Ground-state bootstrap of a Fermi–Pasta–Ulam–Tsingou chain with fixed ends

On the whole of ℝ², with ħ = 1, H = ½(p_x² + p_y²) + V and
  V = 0.5[x² + (y − x)² + y²] + 0.5[x⁴ + (y − x)⁴ + y⁴] − 2y².
Bound the ground energy E₀ on both sides.

Bounds, including derived ones, are rounded outwards (lower ones down, upper ones up). Widths, growth factors and percentages come from the printed numbers, and keep two significant digits.

Expanded, V = x⁴ − 2x³y + 3x²y² − 2xy³ + y⁴ + x² − xy − y². The ground state is invariant under (x, y) → (−x, −y). The partial derivatives of V are
  V_x = 4x³ − 6x²y + 6xy² − 2y³ + 2x − y
  V_y = −2x³ + 6x²y − 6xy² + 4y³ − x − 2y
Stationarity, ⟨[H, O]⟩ = 0, gives
  O = xp_x: ⟨p_x²⟩ = 4⟨x⁴⟩ − 6⟨x³y⟩ + 6⟨x²y²⟩ − 2⟨xy³⟩ + 2⟨x²⟩ − ⟨xy⟩
  O = yp_y: ⟨p_y²⟩ = −2⟨x³y⟩ + 6⟨x²y²⟩ − 6⟨xy³⟩ + 4⟨y⁴⟩ − ⟨xy⟩ − 2⟨y²⟩
  O = xp_y − yp_x: −2⟨x⁴⟩ + 2⟨x³y⟩ − 2⟨xy³⟩ + 2⟨y⁴⟩ − ⟨x²⟩ − 4⟨xy⟩ + ⟨y²⟩ = 0
So E₀ = ⟨ε⟩, with ε = 3x⁴ − 6x³y + 9x²y² − 6xy³ + 3y⁴ + 2x² − 2xy − 2y².

Every state has ⟨O†O⟩ ≥ 0, and the ground state also has ⟨O†[H, O]⟩ ≥ 0, as O cannot lower its energy. For O = ∂_x + W, with a polynomial W, these are ⟨P⟩ ≥ 0 and ⟨N⟩ ≥ 0, where
  P = xV_x + W² − W_x, N = ½V_xx − 2WV_x + 0.5|∇W|², and likewise in the other variables.

From below:
  O = ∂_x + 2.2x − 0.9y: P₁ = 4x⁴ − 6x³y + 6x²y² − 2xy³ + 6.84x² − 4.96xy + 0.81y² − 2.2
  O = ∂_y − 0.9x + 0.9y: P₂ = −2x³y + 6x²y² − 6xy³ + 4y⁴ + 0.81x² − 2.62xy − 1.19y² − 0.9
  ε − 0.5P₁ − 0.5P₂ = x⁴ − 2x³y + 3x²y² − 2xy³ + y⁴ − 1.825x² + 1.79xy − 1.81y² + 1.55
This equals 0.68 + vᵀGv, where the positive pivots of G's Gaussian elimination show that it is a sum of squares:
  v = (y², xy, x², 1), G = [1, −1, 0.98, −0.905; −1, 1.04, −1, 0.895; 0.98, −1, 1, −0.9125; −0.905, 0.895, −0.9125, 0.87], pivots ≈ 1.0, 0.040, 0.030, 0.017
Hence E₀ ≥ 0.68.

From above:
  O = ∂_x + 2.85x − 0.234y: N₃ = −22.8x⁴ + 36.072x³y − 37.008x²y² + 14.208xy³ − 0.936y⁴ − 5.4x² + 0.636xy + 2.532y² + 5.088628
  O = ∂_y − 0.234x + 2.25y: N₄ = −0.936x⁴ + 11.808x³y − 29.808x²y² + 28.872xy³ − 18y⁴ + 2.532x² − 2.436xy + 15y² + 1.558628
  −ε − 0.17N₃ − 0.2N₄ = 1.0632x⁴ − 2.49384x³y + 3.25296x²y² − 2.18976xy³ + 0.75912y⁴ − 1.5884x² + 2.37908xy − 1.43044y² − 1.17679236
This equals −1.95 + vᵀGv:
  v = (y², xy, x², 1), G = [0.75912, −1.09488, 0.65, −0.71522; −1.09488, 1.95296, −1.24692, 1.18954; 0.65, −1.24692, 1.0632, −0.7942; −0.71522, 1.18954, −0.7942, 0.77320764], pivots ≈ 0.76, 0.37, 0.25, 0.022
Hence E₀ ≤ 1.95.

Give weight 1 to x and y and weight 2 to each momentum. Both conditions, for all O up to a total weight, and stationarity, for products of two such O, form a semidefinite program in the moments. Its least and greatest ⟨H⟩ bound E₀, and its duals are checked exactly. The width between the bounds is relative to the zero-point energy, E₀ − min V ≈ 1.89.

constraints | free moments | lower | upper | width | seconds
⟨V⟩ with position moments only | 8 | −0.6945 | none | — | 0.01
weight 2, without ⟨O†[H, O]⟩ ≥ 0 | 7 | 0.71 | none | — | 0.01
weight 2 (8 operators) | 7 | 0.71 | 1.59 | 0.47 | 0.03
weight 3 (16 operators) | 15 | 1.182 | 1.31 | 0.068 | 0.07
weight 4 (30 operators) | 24 | 1.193489 | 1.1961 | 0.0014 | 0.2
weight 5 (50 operators) | 39 | 1.19354324 | 1.1935484 | 2.7×10⁻⁶ | 0.6
weight 6 (80 operators) | 55 | 1.19354366 | 1.19354368 | 1.1×10⁻⁸ | 2

Trial states give E₀ ≤ 1.49 (Hartree product) and E₀ ≤ 1.19354367 (44 oscillator states a variable). The bootstrap's upper bound passes the first at weight 3.

With constraints left out at weight 4, each bound's distance from the opposite end of the best interval, [1.19354366, 1.19354367], grows by the factor in brackets:

restriction | lower | upper
no O above weight 2 mixes variables | 1.170 (×430) | 1.278 (×33)
⟨O†O⟩ only without momenta | 0.88 (×5700) | 1.30 (×42)
⟨O†[H, O]⟩ ≥ 0 only to weight 3, stationarity kept | 1.182 (×210) | 1.31 (×46)
⟨O†O⟩ only to weight 3 | 1.1891 (×81) | 1.253 (×23)
no O of weight 4 acts on x | 1.1912 (×43) | 1.259 (×26)

The same constraints bound other means. The further columns are uncertified.

mean of | certified at weight 4 | a loose optimum at weight 2, without ⟨O†[H, O]⟩ ≥ 0 | Hartree product state
x² | [0.3032, 0.3043] | 0.38 | 0.20
y² | [0.5173, 0.5209] | 0.91 | 0.32
xy | [0.2060, 0.2082] | 0.38 | 0 within 10⁻⁴
x⁴ | [0.2526, 0.2542] | 0.29 | 0.12
p_x² | [1.1463, 1.1477] | 1.10 | 1.25

The variance of x is at least 0.303, so the dipole sum rule makes its polarizability at least 4 × 0.303² ≥ 0.367. A Gaussian with variances 0.2 and 0.3 gives E₀ ≤ 1.512, above the best upper bound by 17% of the zero-point energy. The harmonic approximation min V + ½Σω, with min V ≈ −0.694 and ω ≈ 1.77, 2.92, gives 1.651, which is provably too high.